A wire network of four cells at flux 2/5 per square

1 · · ·
1 2 · ·
1 2 3 3
4 3 3 ·

Equal digits mark the unit squares of one cell, and thin wires follow the cells' outlines. With f = 2/5 flux quanta per square, bound the lowest eigenvalue λ of (−i d/ds − a)², where a is the vector potential along a wire and junctions are Kirchhoff. In a superconductor, λ sets the Little–Parks shift of Tc.

Bounds are rounded outwards (lower ones down, upper ones up). Percentages come from the printed bounds.

From the picture's lower left corner, the junctions are at A(1, 3), B(2, 2), C(0, 1), D(1, 1), E(1, 0). A ring of length P whose flux is δ from an integer costs at least (2πδ/P)². Share out each wire's kinetic energy among rings:

cells enclosed | wires | P | flux | level | share | share×level ≥
1 | AC AD CD | 8 | 6/5 | π²/400 | 3/5 | 0.0148
2 | AB AD BD | 6 | 4/5 | π²/225 | 3/10 | 0.0131
3 | BD BE DE | 10 | 8/5 | 4π²/625 | 2/5 | 0.0252
4 | CD CE DE | 4 | 2/5 | π²/25 | 1/10 | 0.0394
2, 3 | AB AD BE DE | 12 | 12/5 | π²/225 | 1/10 | 0.0043
1, 2, 3 | AB AC BE CD DE | 16 | 18/5 | π²/400 | 1/10 | 0.0024
1, 2, 4 | AB AC BD CE DE | 12 | 12/5 | π²/225 | 3/10 | 0.0131

No wire's shares may exceed 1 in all, and each wire collects share×level from every ring through it. The phase θ is for later.

wire | cells beside it | ℓ | θ = 2πf∫x dy | share used | cost per probability
AB | 2 | 2 | −8π/5 | 4/5 | 0.0131 + 0.0043 + 0.0024 + 0.0131 = 0.0329
AC | 1 | 5 | 4π/5 | 1 | 0.0148 + 0.0024 + 0.0131 = 0.0303
AD | 1, 2 | 2 | −8π/5 | 1 | 0.0148 + 0.0131 + 0.0043 = 0.0322
BD | 2, 3 | 2 | −8π/5 | 1 | 0.0131 + 0.0252 + 0.0131 = 0.0514
BE | 3 | 7 | −28π/5 | 3/5 | 0.0252 + 0.0043 + 0.0024 = 0.0319
CD | 1, 4 | 1 | 0 | 4/5 | 0.0148 + 0.0394 + 0.0024 = 0.0566
CE | 4 | 2 | 0 | 2/5 | 0.0394 + 0.0131 = 0.0525
DE | 3, 4 | 1 | −4π/5 | 1 | 0.0252 + 0.0394 + 0.0043 + 0.0024 + 0.0131 = 0.0844

The cheapest wire bounds the whole, so λ ≥ 0.0303, set by AC. From above, London's trial state has constant modulus. If its phase winds (1, 1, 2, 0) times around the cells, its loop currents 2πj obey Kirchhoff's equations, with lengths as resistances and winding − flux as the source:

8j₁ − 2j₂ − j₄ = 1 − 6/5
−2j₁ + 6j₂ − 2j₃ = 1 − 4/5
−2j₂ + 10j₃ − j₄ = 2 − 8/5
−j₁ − j₃ + 4j₄ = −2/5

Thus j ≈ (−0.02808, 0.03648, 0.03753, −0.09764), and Σj×(right side) ≈ 0.06698. Times 4π², over the total length 22, this gives λ ≤ 0.1202. The windings (1, 1, 1, 0) give the next-lowest value, 0.1857.

Solving on each wire gives an exact count. The levels below k² number Σ⌊kℓ/π⌋ plus the negative pivots of the Hermitian matrix with diagonal Σ cot kℓ and off-diagonals −Σexp(iθ)/sin kℓ.

Here every kℓ is below π, so only the pivots count.

k | pivots, A to E | count
0.2864 | 3.24, 1.59, 4.56, 0.622, 0.011 | 0
0.2865 | 3.24, 1.59, 4.56, 0.612, −0.042 | 1

The count gives 0.082024 ≤ λ ≤ 0.082083. The rings reach 37% of that upper bound, and London's exceeds it by 46%.

The three methods at this and other fields:

flux f | rings' bound, best shares | λ | London's bound | windings
1/20 | 0.0200 | 0.0281 to 0.0282 | 0.0286 | (0, 0, 0, 0)
1/10 | 0.0550 | 0.0912 to 0.0913 | 0.0973 | (0, 0, 1, 0)
1/5 | 0.0256 | 0.0614 to 0.0615 | 0.0781 | (1, 0, 1, 0)
3/10 | 0.0397 | 0.0762 to 0.0763 | 0.0976 | (1, 1, 1, 0)
2/5 | 0.0326 | 0.082024 to 0.082083 | 0.121 | (1, 1, 2, 0)
1/2 | 0.0368 | 0.0651 to 0.0652 | 0.149 | (2, 1, 2, 0)